Forces and potentials from energy bounds for ¹Σ⁺ and ³Σ⁺ in LiH₂³⁺ (line with spacings R and 3R/2, R = 1.25 bohr)

Two electrons move in the continuum around fixed nuclei: H(1), H(2) and Li lie on a line in that order, with spacings R and 3R/2, where R = 1.25. In atomic units Ĥ = h₁ + h₂ + 1/r₁₂, with h = −∇²/2 − 1/r_H(1) − 1/r_H(2) − 3/r_Li. Energies omit the nuclear repulsion, 1/1.25 + 3/1.875 + 3/3.125 = 3.36. The point group is C∞v, of whose rotations about the z axis only multiples of 45° are used to sort the states. In each of the sectors ¹Σ⁺ (totally symmetric) and ³Σ⁺, the levels are E₀ ≤ E₁ ≤ …, with each multiplet counted once. What does an enclosure of E₀ prove about the exact state?

Bounds are rounded outwards (lower ones and ρ down, upper ones up), and the factor 2λ + 2c − s is rounded up. Relative widths come from the printed numbers.

Certified lower bounds on the levels of h include −5.359 (1σ), −2.708 (2σ), −1.855 (3σ) and −1.718 (4σ). Their sums bound the levels of Ĥ, as the repulsion is positive. Bazley's projection, 1/r₁₂ ≥ (Q r₁₂ Q)⁻¹ with Q spanned by the pairs of 35 orbitals, restores part of it:

sector | some low configurations without repulsion | Bazley's E₀ ≥ | Bazley's E₁ ≥
¹Σ⁺ | (1σ)² −10.718, 1σ 2σ −8.067, 1σ 3σ −7.214 | −9.151 | −7.528
³Σ⁺ | 1σ 2σ −8.067, 1σ 3σ −7.214, 1σ 4σ −7.077 | −7.561 | −6.731

A normalized ψ of K correlated Gaussians has λ = ⟨Ĥ⟩ and r = (Ĥ − λ)ψ. Even with half its kinetic energy, h is certified to stay above −10.9. So with T the electrons' kinetic energy and any s > 0, Ĥ + c ≥ (T + s)/2 for c = 21.8 + s/2. Given ρ ≤ E₁ and μ ≥ ⟨r|(Ĥ + c)⁻¹|r⟩, the weighted Temple inequality bounds λ − E₀ by ε = μ(ρ + c)/(ρ − λ). Where Bazley's bound on E₀ is closer, ε is the distance to that. The part χ of ψ orthogonal to the exact state lies above ρ and has ⟨χ|Ĥ − E₀|χ⟩ ≤ ε, so ‖χ‖² ≤ b = ε/(ρ − λ) and ⟨χ|T|χ⟩ ≤ τ = 2ε + (2λ + 2c − s)b. By hydrogen's inequality ⟨χ|1/r|χ⟩ ≤ ‖χ‖‖∇χ‖, its 1/r₁₂ is at most √(bτ), and its Σ1/r over both electrons twice that. For an operator A ≥ 0, √⟨A⟩ obeys the triangle inequality, so the exact mean lies between the two values (√⟨ψ|A|ψ⟩ ± √⟨χ|A|χ⟩)², once the larger is divided by 1 − b. Each step is rounded outwards, with μ covering the rounding of λ, and each ± has one more unit in its last digit for the rounding of the root before it.

¹Σ⁺ has ρ = −7.528, s = 5 and c = 24.3. Some smaller bases give:

K | λ | μ | ε | b | τ | √(T in ψ) ± √τ | exact T
16 | −9.0044 | 0.00346 | 0.0394 | 0.0267 | 0.763 | 2.687 ± 0.875 | [3.2, 13.1]
32 | −9.00596 | 0.000533 | 0.00605 | 0.00410 | 0.118 | 2.686 ± 0.345 | [5.4, 9.3]
64 | −9.006154 | 3.58×10⁻⁵ | 0.000407 | 0.000276 | 0.00788 | 2.6860 ± 0.0889 | [6.74, 7.71]

At K = 128 (14 s), λ = −9.0061665 and μ = 2.37×10⁻⁶. Rounding up, ε = 0.0000269, b = 0.0000269/1.4781665 = 1.82×10⁻⁵, τ = 2·0.0000269 + 25.59·1.82×10⁻⁵ = 0.000520 and √(bτ) = 9.73×10⁻⁵.

A | mean in ψ | its root ± √(bound in χ) | exact mean | relative width
T | 7.21478 | 2.6860 ± 0.0230 | [7.09, 7.34] | 3.5%
1/r₁₂ | 1.551918 | 1.24576 ± 0.00988 | [1.527, 1.577] | 3.2%
Σ1/r_H(1) | 0.65183 | 0.8074 ± 0.0141 | [0.629, 0.675] | 7.1%
Σ1/r_H(2) | 1.10207 | 1.0498 ± 0.0141 | [1.072, 1.132] | 5.4%
Σ1/r_Li | 5.33965 | 2.3108 ± 0.0141 | [5.27, 5.41] | 2.6%

³Σ⁺ has ρ = −6.731, s = 5 and c = 24.3. Some smaller bases give:

K | λ | μ | ε | b | τ | √(T in ψ) ± √τ | exact T
32 | −7.5534 | 0.00266 | 0.0076 | 0.00925 | 0.279 | 2.351 ± 0.530 | [3.3, 8.4]
64 | −7.55454 | 0.000255 | 0.00545 | 0.00662 | 0.200 | 2.351 ± 0.449 | [3.6, 7.9]
128 | −7.554637 | 2.12×10⁻⁵ | 0.000453 | 0.000550 | 0.0166 | 2.351 ± 0.130 | [4.9, 6.2]

At K = 256 (54 s), λ = −7.5546445 and μ = 2.95×10⁻⁶. Rounding up, ε = 0.0000630, b = 0.0000630/0.8236445 = 7.65×10⁻⁵, τ = 2·0.0000630 + 28.50·7.65×10⁻⁵ = 0.00231 and √(bτ) = 0.000421.

A | mean in ψ | its root ± √(bound in χ) | exact mean | relative width
T | 5.52911 | 2.3514 ± 0.0482 | [5.30, 5.76] | 8.3%
1/r₁₂ | 0.47880 | 0.6920 ± 0.0207 | [0.450, 0.508] | 12%
Σ1/r_H(1) | 1.23851 | 1.1129 ± 0.0292 | [1.17, 1.31] | 11%
Σ1/r_H(2) | 1.80537 | 1.3436 ± 0.0292 | [1.72, 1.89] | 9.4%
Σ1/r_Li | 3.50623 | 1.8725 ± 0.0292 | [3.39, 3.62] | 6.6%

The total energy E is E₀ ∈ [λ − ε, λ] plus the centres' own 3.36. The virial theorem gives the force on a uniform stretch, −R dE/dR = E + ⟨T⟩:

state | E | E + ⟨T⟩ | dE/dR | the frame tends to
¹Σ⁺ | [−5.6462, −5.6461] | [1.4438, 1.6939] | [−1.36, −1.15] | expand
³Σ⁺ | [−4.1948, −4.1946] | [1.1052, 1.5654] | [−1.26, −0.88] | expand

The exact means are ordered as follows.
T: ³Σ⁺ < ¹Σ⁺
1/r₁₂: ³Σ⁺ < ¹Σ⁺
Σ1/r_H(1): ¹Σ⁺ < ³Σ⁺
Σ1/r_H(2): ¹Σ⁺ < ³Σ⁺
Σ1/r_Li: ³Σ⁺ < ¹Σ⁺